Do 5gφ and 6gπ cross in BBe⁸⁺?

An electron in ℝ³ has H = −½Δ − 5/r_A − 4/r_B in atomic units, with A and B fixed R apart. In ξ = (r_A+r_B)/R and η = (r_B−r_A)/R, the level 5gφ has axial angular momentum m = 3, no node in ξ and one node in η, and 6gπ has m = 1, one node in ξ and 3 nodes in η (the names are those of the united atom). Are their energies E(R) ever equal?

Bounds are rounded outwards (lower ones down, upper ones up). The column "apart by at least" and the percentage come from the printed bounds.

5gφ starts from charge 9's 5g as −81/50 + 0.01309R². 4fφ and 5gφ never cross, so at large R they end at −25/32 (n = 4 on A) and −1/2 (n = 4 on B) (in a tie B's state is lower, as it feels the larger neighbour), 5gφ with parabolic numbers n₁ = 0, n₂ = 0. There it is about −1/2 − 5/R + 75/(2R³) − 2625/(8R⁴).
6gπ starts from charge 9's 6g as −9/8 − 0.01840R². 3pπ, 4dπ, 5fπ and 6gπ never cross, so at large R they end at −25/18 (n = 3 on A), −8/9 (n = 3 on B), −25/32 (n = 4 on A) and −1/2 (n = 4 on B) (in a tie B's state is lower, as it feels the larger neighbour), 6gπ with parabolic numbers n₁ = 1, n₂ = 1. There it is about −1/2 − 5/R + 75/(2R³) − 3525/(8R⁴).
These series put 5gφ lower at small R and 6gπ lower at large R.

With E = −2p²/R², 2r_Ar_B(H−E) is the sum of X = −∂(ξ²−1)∂ + m²/(ξ²−1) + p²(ξ²−1) − 9Rξ on ξ > 1 and Y = −∂(1−η²)∂ + m²/(1−η²) + p²(1−η²) − Rη on |η| < 1. 5gφ pairs X's lowest eigenvalue α with Y's second β, and 6gπ the second with the fourth. As α + β grows with p and vanishes at the level, a level is above a trial energy exactly when its α + β > 0 there. On Laguerre and Legendre series, X and Y are diagonal plus a sum of squares. Dropping the squares beyond a cut gives exact floors under α and β, and zeroing the coefficients beyond it gives ceilings.
At R = 6 and p = 4.72, 5gφ has α ≤ −36.8 and β ≤ 36.1, so α + β ≤ −0.7; 6gπ has α ≥ −32.0 and β ≥ 32.4, so α + β ≥ 0.4. So 5gφ < −2(4.72/6)² < 6gπ.
At R = 10 and p = 7.08, 5gφ has α ≥ −56.7 and β ≥ 57.1, so α + β ≥ 0.4; 6gπ has α ≤ −51.9 and β ≤ 51.6, so α + β ≤ −0.3. So 6gπ < −2(7.08/10)² < 5gφ.
Hence they cross between 6 and 10. At 10, cuts at N Laguerre and L Legendre terms give:
N | L | 6gπ | 5gφ | apart by at least | time
3 | 5 | [−1.28, −0.96] | [−1.17, −0.99] | overlap | 6 ms
3 | 7 | [−1.061, −1.000] | [−1.002, −0.996] | overlap | 6 ms
4 | 9 | [−1.0123, −1.0080] | [−0.9964, −0.9962] | 0.0116 | 7 ms
4 | 11 | [−1.0086, −1.0083] | [−0.9963, −0.9962] | 0.012 | 7 ms

Bisecting [6, 10], with cuts that enclose each level to 1/30 of their difference before rounding:
R | 5gφ | 6gπ | lower | N, L (each the larger of the two levels')
8 | [−1.1129, −1.1126] | [−1.1178, −1.1177] | 6gπ | 5, 10
7 | [−1.1825, −1.1823] | [−1.1734, −1.1730] | 5gφ | 4, 10
7.5 | [−1.14672, −1.14668] | [−1.14585, −1.14583] | 5gφ | 5, 11
7.8 | [−1.1262, −1.1260] | [−1.1291, −1.1290] | 6gπ | 5, 10
7.6 | [−1.13976, −1.13975] | [−1.14027, −1.14026] | 6gπ | 5, 11
7.55 | [−1.14322, −1.14321] | [−1.14306, −1.14305] | 5gφ | 5, 12
7.58 | [−1.14115, −1.14113] | [−1.14138, −1.14137] | 6gπ | 5, 12
7.56 | [−1.142520, −1.142519] | [−1.142496, −1.142494] | 5gφ | 5, 12
A crossing lies in [7.56, 7.58], a range of 0.26%. The product RE falls as R grows, by the virial theorem, so the energy there is between 7.58×(−1.1412)/7.56 ≥ −1.1443 and 7.56×(−1.1425)/7.58 ≤ −1.1394, using long cuts for 5gφ's floor at 7.58 and its ceiling at 7.56.

There, uncertified, 5gφ has kinetic energy 0.619, ⟨ξ⟩ = 1.47 and ⟨η⟩ = −0.27 in its eigenfunctions of X and Y, and 6gπ has 0.721, 1.43 and −0.18, so the slopes differ by 0.102/7.56 ≈ 0.013.

Since RE falls, on a stretch [x, y] the difference 5gφ − 6gπ is at least (y × 5gφ's floor at y − x × 6gπ's ceiling at x)/y:
on [19.977, 20], (19.977×0.74834 − 20×0.74733)/20 ≥ 0.000149;
on [19.954, 19.977], (19.954×0.74863 − 19.977×0.74761)/19.977 ≥ 0.000158;
on [19.931, 19.954], (19.931×0.74891 − 19.954×0.74789)/19.954 ≥ 0.000156;
on [19.908, 19.931], (19.908×0.7492 − 19.931×0.74818)/19.931 ≥ 0.000155;
on [19.885, 19.908], (19.885×0.74949 − 19.908×0.74846)/19.908 ≥ 0.000164;
on [19.862, 19.885], (19.862×0.74977 − 19.885×0.74874)/19.885 ≥ 0.000162;
on [19.838, 19.862], (19.838×0.75008 − 19.862×0.74903)/19.862 ≥ 0.000143;
on [10, 10.03], (10×1.008 − 10.03×0.995)/10.03 ≥ 0.00998.
With 177 more such stretches, not shown, that excludes a crossing from 10 to 20.